Quantum Max Cut on a graph with 7 vertices and 10 edges

On 7 qubits, hᵢⱼ = (1 − SWAPᵢⱼ)/2 projects on a singlet. Bound the top eigenvalue λ of Σ hᵢⱼ over the 10 edges 1–2, 1–3, 2–3, 3–4, 3–6, 3–7, 4–5, 5–6, 5–7, 6–7.

Bounds are rounded outwards (lower ones down, upper ones up). Percentages come from the printed bounds, and the share of λ that the matching achieves is rounded down.

Any state's score bounds λ from below. A maximum cut, {1,2,4,6,7} | {3,5}, misses 1–2, 6–7, and scores 8/2 as a product state. Singlets on the matching 1–3, 4–5, 6–7 leave 1/4 on the other edges, and score 3 + 7/4 = 4.75.

From above, a star of d edges has Σh ≤ (d+1)/2, so the positive parts of 2⟨h⟩ − 1 form a fractional matching. Its dual, yᵢ + yⱼ ≥ 1 with y = 1/2 on every vertex, gives λ ≤ (10 + 3.5)/2 = 6.75.

Squares of Hermitian operators are nonnegative, and expand by h² = h and {hᵢⱼ, hᵢₖ} = (hᵢⱼ + hᵢₖ − hⱼₖ)/2.
  (2 − (h₃₄ + h₃₆ + h₃₇))² = 4 − 2(h₃₄ + h₃₆ + h₃₇) − 0.5(h₄₆ + h₄₇ + h₆₇), weight 6
  (3 − 2(h₃₄ + h₄₅))² = 9 − 6(h₃₄ + h₄₅) − 2h₃₅, weight 1
  (2 − (h₄₅ + h₅₆ + h₅₇))² = 4 − 2(h₄₅ + h₅₆ + h₅₇) − 0.5(h₄₆ + h₄₇ + h₆₇), weight 6
  (3 − 2(h₁₂ + h₁₃ + h₂₃))² = 9 − 6(h₁₂ + h₁₃ + h₂₃), weight 3
  (3 − 2(h₃₆ + h₃₇ + h₆₇))² = 9 − 6(h₃₆ + h₃₇ + h₆₇), weight 1
  (3 − 2(h₅₆ + h₅₇ + h₆₇))² = 9 − 6(h₅₆ + h₅₇ + h₆₇), weight 1
The weighted sum is ≥ 0, with constant 6×4 + 9 + 6×4 + 3×9 + 9 + 9 = 102. Dropping non-edges, each coefficient of −h should reach 18:
  1–2: 3×6 = 18
  1–3, 2–3: 3×6 = 18
  3–4: 6×2 + 6 = 18
  3–6, 3–7: 6×2 + 6 = 18
  4–5: 6 + 6×2 = 18
  5–6, 5–7: 6×2 + 6 = 18
  6–7: 2×6×0.5 + 2×6 = 18
So λ ≤ 102/18 < 5.6667.

Diagonalization certifies 5.49999 ≤ λ ≤ 5.50001. Measured from the lower end, the stars are 23% off and these squares 3.0%. At level k of a hierarchy, a semidefinite program finds the best sum of squares of degree-k polynomials in Paulis or swaps:
  Pauli level 1 (12 moments): λ ≤ 7.3751, 34% off
  swap level 1 (53 moments): λ ≤ 5.5143, 0.26% off
  Pauli level 2 (53 moments): λ ≤ 5.50001, <0.001% off
  swap level 2 (89 moments, 0.4 s): λ ≤ 5.50001, <0.001% off

Uncertified ⟨h⟩ at swap level 1 (in brackets, the top eigenstate), for one edge of each symmetry class: 1.00 (1.00) on 1–2, 0.25 (0.25) on 1–3, 0.71 (0.67) on 3–4, 0.62 (0.67) on 3–6, 0.71 (0.67) on 4–5, 0.62 (0.67) on 5–6, 0.09 (0.00) on 6–7. The relaxation puts 4.059 on the 10 pairs within {3…7}, where a total spin ≥ 1/2 allows (5 − 1)(5 + 3)/8 = 4. That constraint alone gives 5.50001, closing over 99% of the gap. Summed before rounding, the relaxation puts 4.014 on 3–4, 3–6, 3–7, 4–5, 5–6, 5–7, 6–7, whose top eigenvalue is ≈ 4.000. That constraint alone gives 5.50001, closing over 99% of the gap.

Total spin 7/2 scores 0. For each lower total spin S, the top eigenvalue, and its bound from swap level 1 with ⟨hS²⟩ = S(S+1)⟨h⟩ imposed:
  S = 5/2, irrep [6,1], dimension 7 − 1 = 6: x/2 ≈ 3.137, where x³ − 11x² + 33x − 21 = 0; bound 3.137
  S = 3/2, irrep [5,2], dimension 21 − 7 = 14: x/2 ≈ 4.957, where x³ − 16x² + 68x − 76 = 0; bound 4.960
  S = 1/2, irrep [4,3], dimension 35 − 21 = 14: 5.5; bound 5.501
Only S = 1/2 has a bound reaching λ.

By the printed squares alone, the matching achieves 4.75/5.6667 ≥ 83.8% of λ.